A donor in a parabolic well and a parallel magnetic field

The confinement has ω_x = 0.5, and B = 1 lies along z. In effective atomic units and without spin, H = ½(p + A)² + 0.125x² − 1/r, with A = (0, x, 0). Enclose E, the lowest level with even parity under (x, y) → (−x, −y) and odd parity under z → −z, in the 3D continuum.

Bounds, including intermediate ones, are rounded outwards (lower ones down, upper ones up). Gaps and percentages come from the printed numbers.

Expanded, H = H₀ − 1/r with H₀ = ½p² + 0.625x² + x p_y. Its normal modes have Ω⁴ − 1.25Ω² = 0, or Ω = 0 and 1.118, and motion along z is free. So its spectrum in the sector starts at E₀ ≈ 0.5590.

By the diamagnetic inequality in the half-space z > 0, 0.245(p + A)² − 1/r ≥ −0.125/0.49. The rest of H is at least 0.3112, so E ≥ 0.0560. Giving 0.095p² to the attraction puts its level n = 2 at −0.125/0.19. Then H₀ − 0.095p² has Ω⁴ − 1.0125Ω² = 0, or Ω = 0 and 1.0062, so it's at least 0.5031. Together, E ≥ −0.1548. From above, the trial function r e^(−λr) with nℓ, m = 2p, 0 has ⟨H⟩ = 0.5λ² − 0.5λ + 0.9375/λ², and λ = 1.3 gives E ≤ 0.7498.

To prove E ≥ ε, show that H − ε has no negative eigenvalue. For a share t of the kinetic energy, write H − ε = [t(p² + λ²)/2 − 1/r] + W. The bracket is diagonal in the Sturmians, which are Coulomb functions with the common exponent λ and ⟨1/r⟩ = 1. Its entries are tλn − 1, with n = radial nodes + ℓ + 1, so only the first few are negative. If W ≥ 0, then W ≥ WP(PWP)⁻¹PW for any projector P (Aronszajn), and with P on a few Sturmians that leaves a finite matrix. For one function φ, with w = ⟨s, Wφ⟩ on each Sturmian s, the determinant changes sign, so that one negative eigenvalue is lifted, if ⟨φ, Wφ⟩ + Σw²/(tλn − 1) < 0. Sturmians left out of a table have w = 0.

Take t = 0.19, λ = 2 and ε = 0.12. Then H₀ − 0.095p² has Ω⁴ − 1.0125Ω² = 0, or Ω = 0 and 1.00623, so it's at least 0.50311. That is at least ε + tλ²/2 = 0.5, so W ≥ 0. For the single Sturmian φ with nℓ, m = 2p, 0,
  Wφ = [3.24/r − 2.12 + 0.625x² + x p_y]φ.
The table has each operator's element between s and φ at λ = 1. By scaling, w is their sum with the weights −2.12/2 = −1.06, 0.625/2³ = 0.078125 and 1/2 = 0.5, plus 3.24 for s = φ.
s (nℓ, m) | overlap | x² | x p_y | w | tλn − 1 | w²/(tλn − 1)
2p, 0 | 2 | 3 | 0 | 1.354 | −0.24 | −7.639
3p, 0 | −1 | −9/2 | 0 | 0.7084 | 0.14 | 3.585
4p, 0 | 0 | 9√10/10 | 0 | 0.2223 | 0.52 | 0.09503
4f, 2 | 0 | 2√3 | √3/2 | 0.7036 | 0.52 | 0.9520
4f, 0 | 0 | −6√10/5 | 0 | −0.2965 | 0.52 | 0.1691
4f, −2 | 0 | 2√3 | −√3/2 | −0.1624 | 0.52 | 0.05072
5p, 0 | 0 | −3√5/10 | 0 | −0.05241 | 0.9 | 0.0031
5f, 2 | 0 | −√6/2 | 0 | −0.09568 | 0.9 | 0.010
5f, 0 | 0 | 3√5/5 | 0 | 0.1048 | 0.9 | 0.012
5f, −2 | 0 | −√6/2 | 0 | −0.09568 | 0.9 | 0.010
The last column and ⟨φ, Wφ⟩ = 1.354 add up to −1.4 < 0. That lifts the bracket's only negative entry, so E ≥ 0.12.

Now P takes all Sturmians with n ≤ N. The upper bound is Rayleigh–Ritz's in the same shells, with its own λ, and both are checked in interval arithmetic.
N | functions | λ | t | lower | upper | gap/binding | seconds, given λ
2 | 1 | 1.9 | 0.2 | 0.13 | 0.75 | 2.6 | 0.01
3 | 2 | 1.9 | 0.19 | 0.16 | 0.70 | 2.3 | 0.01
4 | 6 | 1.7 | 0.19 | 0.225 | 0.46 | 0.99 | 0.01
6 | 19 | 2 | 0.13 | 0.254 | 0.371 | 0.49 | 0.01
8 | 44 | 1.5 | 0.195 | 0.280 | 0.341 | 0.26 | 0.03
11 | 110 | 2 | 0.11 | 0.299 | 0.3285 | 0.12 | 0.04
15 | 280 | 2.5 | 0.071 | 0.3145 | 0.3224 | 0.033 | 0.2
18 | 489 | 3 | 0.05 | 0.3191 | 0.3214 | 0.0097 | 0.8
With E₀ ≈ 0.55902, the binding energy obeys 0.2376 ≤ E₀ − E ≤ 0.2400, and relative gaps use its lower end. The earlier lower bounds fall short of the best upper one by 112% (diamagnetic inequality), 200% (shared kinetic energy) and 85% (one-function projection).

Keeping only the lowest angular momenta, at N = 15 and the same λ, with t searched afresh:
max ℓ | its weight in ψ at N = 18 (uncertified) | lower | upper
1 | 0.7322 | 0.11 | 0.68
3 | 0.1952 | 0.21 | 0.44
5 | 0.0516 | 0.256 | 0.364
7 | 0.0148 | 0.281 | 0.339
9 | 0.0045 | 0.299 | 0.3283

The best Ritz function's moments (uncertified), with the first trial's in brackets, are ⟨1/r⟩ ≈ 0.412 (0.650), ⟨x²⟩ ≈ 0.541 (0.888), ⟨y²⟩ ≈ 1.45 (0.888), ⟨z²⟩ ≈ 8.70 (2.66) and ⟨L_z⟩ ≈ 0.241 (0).

Other levels, bounded the same way:
sector | level | lower | upper | level − E ≥ | ≤
even m, even in z | 1 | −0.27198 | −0.27194 | −0.59338 | −0.59104
odd m, even in z | 1 | 0.1844 | 0.1857 | −0.1370 | −0.1334

Varying a factor on the confining frequencies:
factor | E₀ | binding at least | at most
0.7 | 0.5297 | 0.2444 | 0.2510
1 | 0.5590 | 0.2376 | 0.2400
1.4 | 0.6103 | 0.228 | 0.239